Is there a gap in a qutrit chain with the moves 01 ↔ 10 and 02 ↔ 20?

Each site of an infinite chain has the states |0⟩, |1⟩, |2⟩, and H = Σhᵢ, where hᵢ acts on 2 consecutive sites as P₁ + P₂, with orthogonal projectors on
P₁: 2|01⟩ − 3|10⟩
P₂: 3|02⟩ − 2|20⟩
Bound Δ, the infimum of the positive spectrum over all finite defects and domain walls between zero-energy states.

Lower bounds on the levels εₘ are rounded down.

The moves conserve the counts N(1) and N(2). Up to period 3, the repeating patterns on which no term acts are 0, 1, 2, 12, 112 and 122.

On 3 sites, h₁+h₂ splits the strings on which it acts into connected classes:
001 010 100 (and 3 more with this spectrum): [[4,−6,0], [−6,13,−6], [0,−6,9]]/13, eigenvalues 0, 7/13, 19/13
012 102 120: [[4,−6,0], [−6,18,−6], [0,−6,4]]/13, eigenvalues 0, 4/13, 22/13
021 201 210: [[9,−6,0], [−6,8,−6], [0,−6,9]]/13, eigenvalues 0, 9/13, 17/13

On 4 sites, h₁+h₂+h₃ has these lowest classes:
0012 0102 0120 1002 1020 1200: [[4,−6,0,0,0,0], [−6,22,−6,−6,0,0], [0,−6,8,0,−6,0], [0,−6,0,18,−6,0], [0,0,−6,−6,22,−6], [0,0,0,0,−6,4]]/13, characteristic polynomial x(13x² − 26x + 4)(2197x³ − 8788x² + 9464x − 2648), eigenvalues 0, (13 − 3√13)/13, 0.439, 1.13, (13 + 3√13)/13, …
0112 1012 1102 1120 (and 1 more with this spectrum): [[4,−6,0,0], [−6,13,−6,0], [0,−6,18,−6], [0,0,−6,4]]/13, characteristic polynomial x(x − 1)(13x² − 26x + 4), eigenvalues 0, (13 − 3√13)/13, 1, (13 + 3√13)/13
0121 1021 1201 1210 (and 1 more with this spectrum): [[4,−6,0,0], [−6,18,−6,0], [0,−6,8,−6], [0,0,−6,9]]/13, characteristic polynomial x(x − 1)(169x² − 338x + 72), eigenvalues 0, (13 − √97)/13, 1, (13 + √97)/13

Lower bounds. Let εₘ be the least nonzero level of m consecutive terms with open ends. Terms more than 1 apart commute, so their products are ≥ 0, and ‖h‖ ≤ 1. Squaring the block and adding its translates, as Knabe did, then gives Δ ≥ (mεₘ − 1)/(m − 1), which no length below makes positive. A semidefinite program also looks for a γ for which H² − γH splits into positive m-term pieces and positive distant products, so Δ ≥ γ.
m | largest matrix | εₘ ≥ | in the class of | unknowns in the program | γ | seconds
2 | 3 | 4/13 | 012 | 2 | none | 0.02
3 | 6 | 0.1679 | 0012 | 18 | none | 0.03
4 | 10 | 1/13 | 01122 | 120 | none | 0.06
5 | 20 | 0.0485 | 001122 | – | not run | 0.08
6 | 35 | 0.0257 | 0111222 | – | not run | 0.2
7 | 70 | 0.0173 | 00111222 | – | not run | 0.5

Upper bounds. H maps a finite defect in such patterns only to other shapes and positions of it, and any positive level among these is at least Δ (z is the Bloch phase per step, tried at ±1). A search of hundreds of defects for low levels gave these examples:
- …000 1 000… only hops, in steps of 1. On it 13H = 13 − 6z − 6z⁻¹. At z = 1 this is 1/13.
- …1212 0 1212… and …2121 0 2121… form a closed class, which travels in steps of 2. On it 13H = [[8,−6−6z⁻¹], [−6−6z,18]]. Its rank is 1 at z = 1, with null vector (3, 2), but 2 at z = −1. So a band rises continuously from zero, as about 0.43 times the squared change in wave number.

Hence Δ = 0, and no block of any length could give a positive bound.